Casimir bounds for Cu₄Fe₂ as a 6-site fragment of the square lattice

Sites 1, 2, 3, 5 are Cu²⁺ (s = 1/2); sites 4, 6 are Fe³⁺ (s = 5/2). H = Σ J Sᵢ·Sⱼ over 6 bonds (model values, cm⁻¹):
J = 20 on 2–4, 3–4, 4–5, 4–6
J = −10 on 1–2, 1–3
Bound E₀, the lowest of its 576 energies, by splitting H into solvable pieces.

Bounds are rounded outwards (lower ones down, upper ones up). Gaps, the slack and its shares come from the printed numbers.

If H is a sum of pieces, E₀ is at least the sum of their lowest eigenvalues. S(A) sums the spins on the sites A, so S(A)² = Σ s(s+1) + 2Σ Sᵢ·Sⱼ. Two such spins of sizes a and b, coupled to c (written a ⊗ b → c), have S(A)·S(B) = [c(c+1) − a(a+1) − b(b+1)]/2. Images are under (2 3).

Minimizing each bond, E₀ ≥ −2×10×(1/2)×(1/2) − 3×20×(1/2)×(5/2 + 1) − 20×(5/2)×(5/2 + 1) = −285. That would need S₄·S(2,3,5,6) = −3×1.75 − 8.75 = −14, below its minimum −12.5.

A star is a site with some of its neighbours. A linear program shares the couplings among stars:
  20 S₄·S(2,3,5,6) ≥ −20×(5/2)×(4 + 1) = −250
  −10 S₁·S₂ ≥ −10×(1/2)×(1/2) = −2.5; likewise S₁·S₃
So E₀ ≥ −250 − 2×2.5 = −255. Bicliques such as S(1,4)·S(2,3) gain nothing.

Any state's mean energy bounds E₀ from above. A collinear state with 4 down satisfies every bond and gives −125 − 3×25 − 2×2.5 = −205. In a coupled state Sᵢ acts as gᵢS(A) (projection theorem), with g = 1 at first. Joining A to B adds the energy K times the product S(A)·S(B), where K = Σ J gᵢgⱼ over the bonds between them:
  Align S(2,3,5,6) to 4: g = 1/8 for s = 1/2 and 5/8 for s = 5/2.
  S(2,3,5,6) with S₄, 4 ⊗ 5/2 → 3/2: product (3.75 − 20 − 8.75)/2 = −12.5, K = 3×20×(1/8) + 20×(5/8) = 20, energy −250; g scales by (20 − 12.5)/3.75 = 2 and −1.
  S₁ with S(2…6), 1/2 ⊗ 3/2 → 2: product (6 − 0.75 − 3.75)/2 = 0.75, K = −2×10×(1/4) = −5, energy −3.75.
So E₀ ≤ −250 − 3.75 = −253.75, with S = 2.

method | certified E₀ | relative gap to −253.997
6 bonds | ≥ −285.00 | 12%
+ 14 stars | ≥ −255.00 | 0.39%
+ 1 biclique | ≥ −255.00 | 0.39%
+ mixtures of S(A)², S(B)², S(A)·S(B) (<0.1 s) | ≥ −255.00 | 0.39%
SDP, ⟨O†O⟩ ≥ 0 for O linear in the spins (11 moments, <0.1 s) | ≥ −343.71 | 35%
SDP, O quadratic (53 moments, <0.1 s) | ≥ −254.010 | 0.0051%
collinear | ≤ −205.00 | 19%
coupled | ≤ −253.75 | 0.097%
diagonalization (blocks ≤ 16, <0.1 s) | −253.998 to −253.997 | 0

Uncertified ⟨Sᵢ·Sⱼ⟩, averaged over images, in the ground state (coupled state in brackets): 0.21 (0.19) on 1–2, −1.54 (−1.56) on 2–4, −1.57 (−1.56) on 4–5, −7.84 (−7.81) on 4–6. The last split's slack, −253.997 + 255 = 1.003, divides among its pieces by how far their means in that state (from unrounded correlations) exceed their minima:
piece | mean | minimum | share with images
−10 S₁·S₂ | −2.10 | −2.5 | 80%
20 S₄·S(2,3,5,6) | −249.80 | −250 | 20%

Diagonalization finds S = 2 for the ground state. It puts other total spins, led by 1, above −244.63, so at least 9.367 cm⁻¹ higher.